Weighted clusters for the spin-1/2 XY model on the stacked ruby lattice, J = (1, 1, 0.5), Δ = 0

Spins 1/2 sit on the infinite stacked ruby lattice (identical layers directly above each other). Its 3D cell has six sites (A1 to A6), and A4(0,1,0) is A4 shifted by (0,1,0) cells. Each cell's 18 bonds form three symmetry classes:
class 1, J₁ = 1: A1–A3, A1–A6, A2–A4, A2–A5, A3–A6, A4–A5 (in a layer, making triangles)
class 2, J₂ = 1: A1–A2, A1–A4(0,1,0), A2–A3(−1,0,0), A3–A5(0,1,0), A4–A6(−1,0,0), A5–A6 (in a layer, making hexagons)
class 3, J₃ = 0.5: A1–A1(0,0,1), A2–A2(0,0,1), A3–A3(0,0,1), A4–A4(0,0,1), A5–A5(0,0,1), A6–A6(0,0,1) (between layers, making chains)
H = Σ J (SˣᵢSˣⱼ + SʸᵢSʸⱼ + Δ SᶻᵢSᶻⱼ) counts each bond once, with Δ = 0 and ħ = 1. Bound the ground-state energy per site, e.

Bounds are rounded outwards (lower ones down, upper ones up). Unless stated otherwise, gaps and percentages come from the printed numbers.

Let t₁, t₂, t₃ be the means of ⟨SˣSˣ + SʸSʸ⟩ over each class and z₁, z₂, z₃ those of ⟨SᶻSᶻ⟩ over each class. Then e = t₁ + t₂ + 0.5 t₃. One bond splits by its total Sᶻ, with levels −0.5, 0.5, 0 in classes 1 and 2; −0.25, 0.25, 0 in class 3. Term by term, e ≥ −2 × 0.5 − 0.25 = −1.2500.

Any state bounds e from above. These repeat a unit along the given cell vectors, perhaps with commuting or disjoint gates on top, so that interval arithmetic can evaluate them on the infinite lattice.
optimized unit | repeated by | e ≤
24 unentangled spins | (1,0,1) (1,−2,0) (0,0,2) | −0.4858
24 spins with 72 commuting gates exp(−iθSᶻSᶻ), one a bond, in local axes | (1,0,1) (1,−2,0) (0,0,2) | −0.5149
one 16-site and one 8-site cluster | (1,0,1) (1,−2,0) (0,0,2) | −0.5034
one 16-site and one 8-site cluster joined by six 4-site gates | (1,0,1) (1,−2,0) (0,0,2) | −0.5122

For Anderson's cluster bound, spread one cell's total couplings, 6 for t₁, 6 for t₂, 3 for t₃, 0 for z₁, 0 for z₂ and 0 for z₃, over the matching terms in a cluster, to make an operator W. Averaged over its symmetry copies, ⟨W⟩ = 6e in the ground state, so e ≥ λ/6 for its lowest eigenvalue λ. The weights can be tuned, and other terms added with weights that cancel over equivalent places, since neither changes that average. These are five of 37 clusters tried with tuned weights, each the best trade-off of bound and simplicity in its size range, except IV, picked as a weaker contrast:
I, A1 with its six neighbours: A1, A3, A6, A1(0,0,1), A1(0,0,−1), A2, A4(0,1,0)
II, A1 with its six neighbours and two further sites: A1, A3, A6, A1(0,0,1), A1(0,0,−1), A2, A4(0,1,0), A3(−1,0,0), A6(−1,1,0)
III, A1 with its six neighbours and five further sites: A1, A2, A4(0,1,0), A3(−1,0,0), A6(−1,1,0), A5(−1,1,0), A3, A6, A1(0,0,1), A1(0,0,−1), A1(0,0,2), A1(0,0,−2)
IV, a square with eight of its 16 neighbours: A1, A2, A2(0,0,1), A1(0,0,1), A5, A6, A5(0,0,1), A6(0,0,1), A3, A4, A3(0,0,1), A4(0,0,1)
V, A1 with its six neighbours and seven further sites: A1, A2, A4(0,1,0), A3(−1,0,0), A6(−1,1,0), A5(−1,1,0), A3, A6, A1(0,0,1), A1(0,0,−1), A5, A5(0,1,0), A4, A2(0,1,0)

The table has certified lower bounds on e, with the number of free weights in brackets. The gap is from a row's best bound to the best trial state's energy, relative to that energy's magnitude, 0.5149.
cluster | sites | bonds by class | equal weights | tuned weights | added pair terms | added four-site terms | gap | seconds
I | 7 | 3+2+2 | −0.6344 | −0.5882 (2) | none free | none free | 14% | 0.4
II | 9 | 3+4+2 | −0.6523 | −0.5775 (4) | −0.5751 (8) | −0.5750 (14) | 12% | 1
III | 12 | 3+6+4 | −0.6511 | −0.5744 (8) | −0.5679 (18) | not run | 10% | 4
IV | 12 | 12+4+6 | −0.6722 | −0.6383 (4) | −0.6382 (6) | not run | 24% | 2
V | 14 | 9+8+2 | −0.6137 | −0.5702 (14) | −0.5650 (46) | not run | 9.7% | 20
On V, tuned weights close 44% of the gap from −0.6137 and added pair terms 5.3%. The 9 sites of II beat the 12 of IV by 0.0632.

Number the sites of III from 1 to 12. Each row's terms share its weight evenly.
for | terms | equal weight | mean in a ground state of that W | tuned weight
t₁ | 1–7, 1–8 | 4 | 0.000 | 4.09
t₁ | 7–8 | 2 | −0.500 | 1.91
t₂ | 1–2, 1–3 | 2 | −0.303 | 4.19
t₂ | 2–4, 3–5 | 2 | −0.337 | 1.79
t₂ | 4–6, 5–6 | 2 | −0.328 | 0.02
t₃ | 1–9, 1–10 | 1.5 | −0.195 | 2.65
t₃ | 9–11, 10–12 | 1.5 | −0.452 | 0.35
z₁ | 1–7, 1–8 | 0 | 0.000 | 0.82
z₁ | 7–8 | 0 | −0.250 | −0.82
z₂ | 1–2, 1–3 | 0 | −0.083 | 0.59
z₂ | 2–4, 3–5 | 0 | −0.111 | −0.9
z₂ | 4–6, 5–6 | 0 | −0.106 | 0.31
z₃ | 1–9, 1–10 | 0 | −0.032 | 0.16
z₃ | 9–11, 10–12 | 0 | −0.203 | −0.16
Equal weights let t₁ be −0.500 on 7–8 but 0.000 on the equivalent 1–7. Tuning gives these two terms the weights 1.9 and 2.0, and both means become −0.140 in a mixture of the tuned W's lowest states. For total Sᶻ = 0, 1, 2, 3, 4, W's lowest levels are −3.4465, −3.4345, −3.3876, −3.2686, −3.0188, and no other sector goes below the least of them. With these rounded weights, interval Cholesky factorization proves W ≥ −3.4465, so e ≥ −0.5745. The table's −0.5744 comes from a separate certificate, with the weights tuned to seven decimals.

That optimum still tells apart operators that the lattice makes equivalent. Added terms equalize the sets (a), (b) and (c) in turn, each the best of up to four tried, using five of the ten further free weights.
set | added terms | mean just before its turn | weight
(a) | SˣSˣ + SʸSʸ on 1–11, 1–12 | 0.214 | −0.79
(a) | SˣSˣ + SʸSʸ on 9–10 | 0.278 | 0.79
(b) | SˣSˣ + SʸSʸ on 1–4, 1–5 | 0.234 | −0.59
(b) | SˣSˣ + SʸSʸ on 2–3 | 0.256 | 0.8
(b) | SˣSˣ + SʸSʸ on 2–6, 3–6 | 0.241 | −0.21
(b) | SˣSˣ + SʸSʸ on 4–5 | 0.252 | 0
(c) | Sᶻ₁Sᶻ₁₁, Sᶻ₁Sᶻ₁₂ | −0.003 | −0.42
(c) | Sᶻ₉Sᶻ₁₀ | 0.018 | 0.42
The 14 earlier weights are now 4.06, 1.94, 6.03, 0.07, −0.1, 3.14, −0.14, 0.86, −0.86, −1.01, 0.8, 0.21, −0.16, 0.16. With this rounding, W ≥ −3.4135, so e ≥ −0.5690, a gain of 0.0055. With unrounded weights, the three steps bring 57%, 24% and 19% of the gain. The table's −0.5679 comes from a separate certificate, with all 18 free weights tuned to seven decimals.

The best lower bound is the table's entry for V with added pair terms, whose certificate isn't printed. So −0.5650 ≤ e ≤ −0.5149, which is 0.0291 to 0.0792 below the unentangled state's −0.4858.
uncertified mean | optimum of cluster V | best trial state | difference × coefficient in e
t₁ | −0.1314 | −0.1212 | 0.0102
t₂ | −0.2974 | −0.2686 | 0.0288
t₃ | −0.2721 | −0.2504 | 0.0109
z₁ | −0.0238 | −0.0167 | 0.0000
z₂ | −0.0626 | −0.0389 | 0.0000
z₃ | −0.0305 | −0.0171 | 0.0000
The last column adds up to 0.0499, which differs from cluster V's gap of 0.0501 owing to rounding.

Retuning cluster III, without added terms, at other values of Δ gives these bounds, beside some of its uncertified means:
Δ | e ≥ | z₁ | z₂ | z₃
−0.6 | −0.5184 | −0.002 | −0.04 | −0.04
−0.4 | −0.5336 | −0.02 | −0.05 | −0.04
−0.2 | −0.5526 | −0.03 | −0.06 | −0.03
0.2 | −0.5986 | −0.04 | −0.07 | −0.03
0.4 | −0.6250 | −0.04 | −0.08 | −0.03
0.8 | −0.6869 | −0.06 | −0.10 | −0.05
Used as a trial state at another Δ, the original ground state has energy e + (z₁ + z₂ + 0.5 z₃)(Δ), which can't be below that row's bound. Since e ≤ −0.5149, Δ = 0.8 gives z₁ + z₂ + 0.5 z₃ ≥ (−0.6869 + 0.5149)/0.8 ≥ −0.215 and Δ = −0.6 gives z₁ + z₂ + 0.5 z₃ ≤ (−0.5184 + 0.5149)/(−0.6) ≤ 0.006.